Two electrons and a fixed charge of −0.5 in a trap, lowest ³Pᵉ state: a moment bootstrap for the energy, and which identities to add

Electrons 1 and 2 move around a fixed centre of charge −0.5. Their distances from it are a and b, and from each other u, and ∇ acts on the coordinates of both. A harmonic trap of frequency 2 pulls both towards the centre. E is the lowest level with orbital angular momentum 1 and even parity. In atomic units
  H = −∇²/2 + V, with V = 1/(2a) + 1/(2b) + 1/u + 2a² + 2b².
A large variational calculation gives E ≈ 11.76109 (computed). The task is to prove a lower bound without a basis set.

Use Hylleraas's coordinates s = a + b, t = a − b and u. Let p = ab, and let c = (a² + b² − u²)/(2ab) be the cosine of the angle at the centre. So V = 1/u + s/(2p) + s² + t², and the configurations are |t| ≤ u ≤ s. The Cartesian coordinates x₁, y₁, x₂, y₂ are measured from the centre. The lowest state with angular momentum 0 about the z axis is unique and has no nodes beyond those that its symmetry forces, so it is χ times a function of s, t and u that is even in t, where χ = x₁y₂ − y₁x₂. As ∇²χ = 0, ∇²(χf) = χΔf, where Δf = ∇²f + 2∇χ·∇f/χ. Then
  |∇s|² = 2, |∇t|² = 2, |∇u|² = 2, ∇s·∇t = 0, ∇s·∇u = s(1 − c)/u, ∇t·∇u = t(1 + c)/u, Δs = 4s/p, Δt = −4t/p, Δu = 8/u.

Let ψ be the lowest state, ⟨X⟩ the mean of X with weight |ψ|², and g = ∇ ln(ψ/χ). For any function f, ⟨f(H − E)⟩ = 0, which after integrating by parts reads
  ⟨f|g|²/2 + f(V − E) − Δf/4⟩ = 0.
For any vector field Y, integrating by parts gives
  ⟨Y·g + div Y/2⟩ = 0,
where div includes the weight |χ|², so that div(h∇v) = ∇h·∇v + hΔv. Here Y and ∇f must stay bounded near the charges, have no jumps, and grow at most like a power, so that no boundary term is left. The bootstrap keeps a few of these identities, forgets that they come from a wave function, and allows any probability distribution of the configuration and of g that satisfies them. The bound is the lowest energy of any allowed distribution. An identity that this distribution already satisfies can't improve it alone. One that it violates may not either, if other distributions tie with it. To prove a bound, add the identities with multipliers, so that f and Y become sums, and κ multiplies the virial theorem, ⟨|g|²/2 − V′/2⟩ = 0, where V′ is the derivative of V with respect to a dilation, which multiplies each term by its degree in length. Completing the square in g gives
  ⟨f(V − E) − κV′/2 − Δf/4 + div Y/2 − |Y|²/(2(f + κ))⟩ ≤ 0, provided that f ≥ 0 and f + κ ≥ 0.
So if the function in these brackets is nowhere negative with E₀ in place of E, then (E − E₀)⟨f⟩ ≥ 0, and E ≥ E₀. “Proved” means that this was verified rigorously for all configurations by Bernstein subdivision. Proved bounds are rounded down, and the gaps and their percentages come from the bounds and E as printed. Limits are for ε → 0⁺, and a vanishing probability can still add to a mean that is large there. The distributions are rounded, so they meet even the kept identities only to within about 3% of their terms.

Each round scans a list of 25 simple identities for single additions, taking each f with its matching Y. It also looks for groups, by adding all the identities up to some degree and, if they gain, dropping the least useful in turn. It sets aside additions that gain too little, are numerically doubtful, or would bring more than 8 new identities or 20 in all. Of the rest it keeps the one with the largest estimate of ln(old gap/new gap)/(n + 1), even if another has a better bound. Here n is the number of identities added, and the gap is to the computed E. Any other additions shown are picked afterwards, and only if their bounds are worse and don't nearly tie. The tests on the distributions also come afterwards, and play no part in the choice.

Start with (1) and (2):
  (1) f = 1: ⟨|g|²⟩/2 + ⟨1/u⟩ + ⟨s/p⟩/2 + ⟨s²⟩ + ⟨t²⟩ − E = 0.
  (2) Y = ∇s: ⟨∇s·g⟩ + 2⟨s/p⟩ = 0.
With f = 1 and Y = 2∇s, E ≥ 9.4 is proved, which leaves a gap of 2.4 to the computed E.
The allowed distribution with the lowest energy is about this one (computed), which no wave function has:
  probability 1 at s = 2.1, t = 0, u = 2.1 (in line on opposite sides of the centre), with g = −2∇s

Round 1. Some of the candidate identities, tested on this distribution with E = 9.4:
  (3) Y = ∇u: ⟨∇u·g⟩ + 4⟨1/u⟩ = 0.
    Here the left side is −4.00 + 1.90 ≈ −2.10.
  (4) Y = t∇t: ⟨t∇t·g⟩ + 1 − 2⟨t²/p⟩ = 0.
    Here the left side is 0 + 1.00 + 0 ≈ 1.00.
  (5) Y = u∇s: ⟨u∇s·g⟩ + ⟨s(1 − c)/u⟩/2 + 2⟨su/p⟩ = 0.
    Here the left side is −8.40 + 1.00 + 8.00 ≈ 0.60.
  (6) Y = s∇s: ⟨s∇s·g⟩ + 1 + 2⟨s²/p⟩ = 0.
    Here the left side is −8.40 + 1.00 + 8.00 ≈ 0.60.
Adding identities to those kept so far would give (computed):
  (5): E ≥ 9.98
  (3): E ≥ 9.66
  (6): E ≥ 10.47
  (3), (4) and (6): E ≥ 11.66
Keep (3), (4) and (6). Leaving one of them out would give, for example (computed):
  (3) and (4) alone: E ≥ 9.66
  (3) and (6) alone: E ≥ 10.66
With f = 1 and Y = (s − 0.12)∇s + t∇t − 0.12∇u, E ≥ 11.656 is proved, which leaves a gap of 0.11.

Round 2. Some of the candidate identities:
  (7) f = s: ⟨s|g|²⟩/2 + ⟨s/u⟩ − ⟨s/p⟩ + ⟨s²/p⟩/2 + ⟨s³⟩ + ⟨st²⟩ − E⟨s⟩ = 0.
  (8) Y = u∇u: ⟨u∇u·g⟩ + 5 = 0.
  (9) f = u: ⟨u|g|²⟩/2 − 2⟨1/u⟩ + 1 + ⟨su/p⟩/2 + ⟨s²u⟩ + ⟨t²u⟩ − E⟨u⟩ = 0.
  (10) The virial theorem, from ⟨[H, G]⟩ = 0 for the generator G of dilations: ⟨|g|²⟩/2 + ⟨1/u⟩/2 + ⟨s/p⟩/4 − ⟨s²⟩ − ⟨t²⟩ = 0.
Adding identities to those kept so far would give (computed):
  (7): E ≥ 11.712
  (8): no gain (meaning under about 1% of what is left to gain)
  (5) and (9): E ≥ 11.714
  (10): no gain
  (7) and (8): E ≥ 11.740
Keep (7) and (8). With f = 1 + 0.013s and Y = (1.077s − 0.226)∇s + 1.058t∇t + (0.032u − 0.176)∇u, E ≥ 11.739 is proved, which leaves a gap of 0.022.
The allowed distribution with the lowest energy is about this one (computed), which no wave function has:
  probability 0.68 at s = 2.29, t = 0.32, u = 1.36 (71° apart as seen from the centre), with g = −2.18∇s − 0.33∇t + 0.13∇u
  probability 0.17 at s = 1.23, t = 0, u = 1.23 (in line on opposite sides of the centre), with g = −1.08∇s + 0.13∇u
  probability 0.15 at s = 2.91, t = 1.24, u = 2.91 (in line on opposite sides of the centre), with g = −2.8∇s − 1.26∇t + 0.08∇u

Round 3. Some of the candidate identities, tested on this distribution with E = 11.739:
  (11) Y = s∇u: ⟨s∇u·g⟩ + ⟨s(9 − c)/u⟩/2 = 0.
    Here the left side is −6.41 + 6.57 ≈ 0.16.
  (12) Y = u²∇u: ⟨u²∇u·g⟩ + 6⟨u⟩ = 0.
    Here the left side is −10.3 + 9.4 ≈ −0.9.
  (10) as above.
    Here the left side is 4.59 + 0.34 + 0.50 − 5.09 − 0.30 ≈ 0.04.
Adding identities to those kept so far would give (computed):
  (11): E ≥ 11.7406
  (12): E ≥ 11.7490
  (10): no gain
Keep (12). With f = 1 + 0.01s and Y = (1.067s − 0.2177)∇s + 1.05t∇t + (−0.212 + 0.07u − 0.01u²)∇u, E ≥ 11.7485 is proved, which leaves a gap of 0.013.

Round 4. Some of the candidate identities:
  (13) Y = tu∇t: ⟨tu∇t·g⟩ + ⟨t²(1 + c)/u⟩/2 + ⟨u⟩ − 2⟨t²u/p⟩ = 0.
  (14) Y = s²∇s: ⟨s²∇s·g⟩ + 2⟨s⟩ + 2⟨s³/p⟩ = 0.
Adding identities to those kept so far would give (computed):
  (5): E ≥ 11.7492
  (13): E ≥ 11.7506
  (14): E ≥ 11.7547
  (10): no gain
Keep (14). With f = 1 + 0.021s and Y = (−0.20124 + 1.0516s + 0.015s²)∇s + 1.078t∇t + (−0.2238 + 0.078u − 0.012u²)∇u, E ≥ 11.7545 is proved, which leaves a gap of 0.0066.
One more round was tried, but did not end in a better proved bound.

With 9 identities, the gap is 0.28% of the first one.